Three protons and five neutrons in the 0f7/2 shell with a quadrupole force: bounds on the lowest I = 1, T = 1 level

Three protons and five neutrons occupy one j = 7/2 orbit, a finite basis of 16 states. In MeV,
H = −n₀ − 0.81 n₁ − 0.47 n₂ − 0.05 n₃ + 0.33 n₄ + 0.52 n₅ + 0.33 n₆ − 0.47 n₇,
where n_J counts the pairs of angular momentum J = 0, …, 7 (isospin 1 for even J, 0 for odd). The pair energies are those of a pure quadrupole–quadrupole attraction, rounded. Bound E, the lowest of the eleven levels with total spin I = 1 and isospin T = 1.

Bounds are rounded outwards (lower ones down, upper ones up), and the certificate's collected terms down. Gaps and percentages come from the printed numbers.

⟨H⟩ depends only on the mean n_J ≥ 0, so minimizing it under any conditions that every state obeys bounds E from below. There are 8·7/2 = 28 pairs, so E ≥ 28·(−1) = −28. Written as a sum over pairs, T² fixes Y = n₀ + n₂ + n₄ + n₆ at T(T + 1)/2 + 3·8·6/8 = 19. Likewise I² fixes X = 2 n₁ + 6 n₂ + 12 n₃ + 20 n₄ + 30 n₅ + 42 n₆ + 56 n₇ at I(I + 1) + 8·6·j(j + 1) = 2 + 756 = 758. These sum rules give −15.19, at n₀ = 272/21, n₆ = 127/21 and n₇ = 9.

The square of the rank-k multipole operator (k = 2, …, 7) can't be negative. Recoupled into pairs, it is G_k = 8 + 2 Σ R_k(J) n_J ≥ 0, with R_k(J) = −8(−1)^J{7/2 7/2 J; 7/2 7/2 k} (a 6j symbol). The isovector one (k ≥ 1) is G′_k = 24 + 2 (Σ_(J even) − 3 Σ_(J odd)) R_k(J) n_J ≥ 0. The SO(5) quasi-spin Casimir gives n₀ = [(8 − v)(14 − v)/4 + t(t + 1) − 2]/8 at seniority v and reduced isospin t. State counting allows (v, t) = (2, 0), (4, 1), (6, 1) and (6, 0), with n₀ = 2, 5/4, 1/2 and 1/4, so 1/4 ≤ n₀ ≤ 2.

Of these 15 inequalities the minimum violates eight. Each step imposes the violated one that raises the bound most. Only the closest runners-up are named, and bounds come from the unrounded minima.
1. G₇ = 8 − (12870 n₀ − 10010 n₁ + 6006 n₂ − 2730 n₃ + 910 n₄ − 210 n₅ + 30 n₆ − 2 n₇)/6435 is −17.9 there. Imposing G₇ ≥ 0 gives E ≥ −9.23, at n₀ ≈ 7.36, n₁ ≈ 4.35, n₆ ≈ 11.64 and n₇ ≈ 4.65. In its place, n₀ ≤ 2 would give −10.85, G′₁ (which was −40) would give −11.21 and G₃ (which was −20) would give −11.28.
2. G₃ = 8 − (462 n₀ + 286 n₁ + 22 n₂ − 186 n₃ − 202 n₄ + 6 n₅ + 238 n₆ − 98 n₇)/231 is −22.1 there. Imposing G₃ ≥ 0 gives E ≥ −8.27, at n₀ ≈ 0.00368, n₁ ≈ 2.08, n₂ ≈ 11.99, n₆ ≈ 7.00 and n₇ ≈ 6.92. In its place, G′₇ (which was −11) would give −8.48, G′₂ (which was −3.2) would give −8.51 and n₀ ≤ 2 would give −8.53.
3. G′₁ = 24 − (126 n₀ − 354 n₁ + 102 n₂ − 234 n₃ + 46 n₄ − 18 n₅ − 42 n₆ + 294 n₇)/63 is −11.4 there. Imposing G′₁ ≥ 0 gives E ≥ −6.62, at n₁ = 157/54, n₂ ≈ 9.59, n₄ ≈ 1.90, n₆ ≈ 7.51 and n₇ = 329/54. In its place, G₆ (which was −1.7) would give −7.92.
4. Imposing n₀ ≥ 1/4 gives E ≥ −6.53, at n₀ = 1/4, n₁ = 157/54, n₂ ≈ 9.06, n₄ ≈ 2.29, n₆ ≈ 7.40 and n₇ = 329/54. In its place, G₆ (which was −2.0) would give −6.56.
5. G′₂ = 24 + (210 n₀ − 510 n₁ + 98 n₂ − 30 n₃ − 70 n₄ + 330 n₅ − 70 n₆ − 294 n₇)/105 is −4.7 there. Imposing G′₂ ≥ 0 gives E ≥ −6.48, at n₀ = 1/4, n₁ = 53/24, n₂ ≈ 9.74, n₃ ≈ 0.858, n₄ ≈ 1.17, n₆ ≈ 7.84 and n₇ ≈ 5.93. In its place, G₆ (which was −1.4) would give −6.49.
6. G₄ = 8 + (1386 n₀ + 506 n₁ − 462 n₂ − 606 n₃ + 154 n₄ + 618 n₅ − 462 n₆ + 98 n₇)/693 is −1.26 there. Imposing G₄ ≥ 0 gives E ≥ −6.36, at n₀ ≈ 0.590, n₁ ≈ 2.17, n₂ ≈ 9.06, n₃ ≈ 0.902, n₄ ≈ 1.64, n₆ ≈ 7.71 and n₇ ≈ 5.93.
Now all 15 hold, and G₇ and n₀ ≥ 1/4 are no longer tight. For a certificate, subtract the conditions with rounded multipliers, collect terms, and give all 28 pairs the lowest coefficient:
H ≥ H − 0.344 G₃ − 0.1546 G′₁ − 0.05931 G′₂ − 0.09926 G₄ − 0.7652 (Y − 19) − 0.02398 (X − 758)
≥ 24.0357 − 1.0852 n₀ − 1.0852 n₁ − 1.0852 n₂ − 1.0853 n₃ − 1.0853 n₄ − 0.5096 n₅ − 1.0853 n₆ − 1.0854 n₇
≥ 24.0357 − 28·1.0854 ≥ −6.36.
Leaving out one group at a time, the linear program falls to −7.94 without the odd-rank G_k, to −7.92 without the G′_k and to −6.48 without the even-rank G_k, and can spare seniority.

Trial states in this sector bound E from above. The best I = 1, T = 1 vector in 250 determinants (30 ms), with n_J ≈ 1.11, 1.62, 5.33, 1.49, 4.96, 1.67, 7.60, 4.23, gives E ≤ −1.98. (A state of greatest G₂ does as well, to two decimals.) The best vector's excess of 4.38 MeV over −6.36 comes from the certificate's terms (multiplier times value in the unrounded state), led by 0.1546·9.98 for G′₁ (35%), 0.5758·1.67 for n₅ (22%), 0.344·2.71 for G₃ (21%), 0.05931·7.94 for G′₂ (11%) and 0.09926·4.68 for G₄ (11%).

For O of the form a†a†a† (T1) or a†a†a (T2), the three-body terms of O†O + OO† ≥ 0 cancel, which leaves 37 matrix conditions on the n_J, of size ≤ 8. Step 6 violates 24, above all T2 at rank 3/2 and isospin 1/2. That one implies 98 n₀ − 25 n₁ + 10 n₂ − 28 n₃ + 41 n₄ + 167 n₅ − 39 n₆ − 27 n₇ ≥ 0, where step 6 has −325, and this cut alone gives −5.43. With all 37, a minimum (uncertified) has n_J ≈ 2.00, 1.31, 5.33, 1.49, 4.38, 1.37, 7.29, 4.83.
conditions | E ≥ | gap | time
sum rules | −15.19 | 366% | <1 ms
linear program | −6.36 | 121% | 2 ms
+ T1 | −3.79 | 50% | 20 ms
+ T2 | −3.35 | 38% | 40 ms
Gaps to the upper bound are shares of the 3.61 MeV of binding below 1.63, the mean energy of all T = 1 states. So −3.35 ≤ E ≤ −1.98 MeV, with the lower bound from the T2 row, whose own certificate isn't printed.

For 8 nucleons and I = 1, each isospin has its own value of Y, and so its own two lower bounds and upper bound:
T | levels | linear program | + T1, T2 | E ≤
0 | 3 | −7.09 | −3.57 | 0.87
1 | 11 | −6.36 | −3.35 | −1.98
2 | 2 | −4.59 | −1.37 | 0.78
3 | 1 | −0.89 | 1.06 | 3.73
The best trial state has T = 1, but these figures don't exclude T = 0 as the lowest.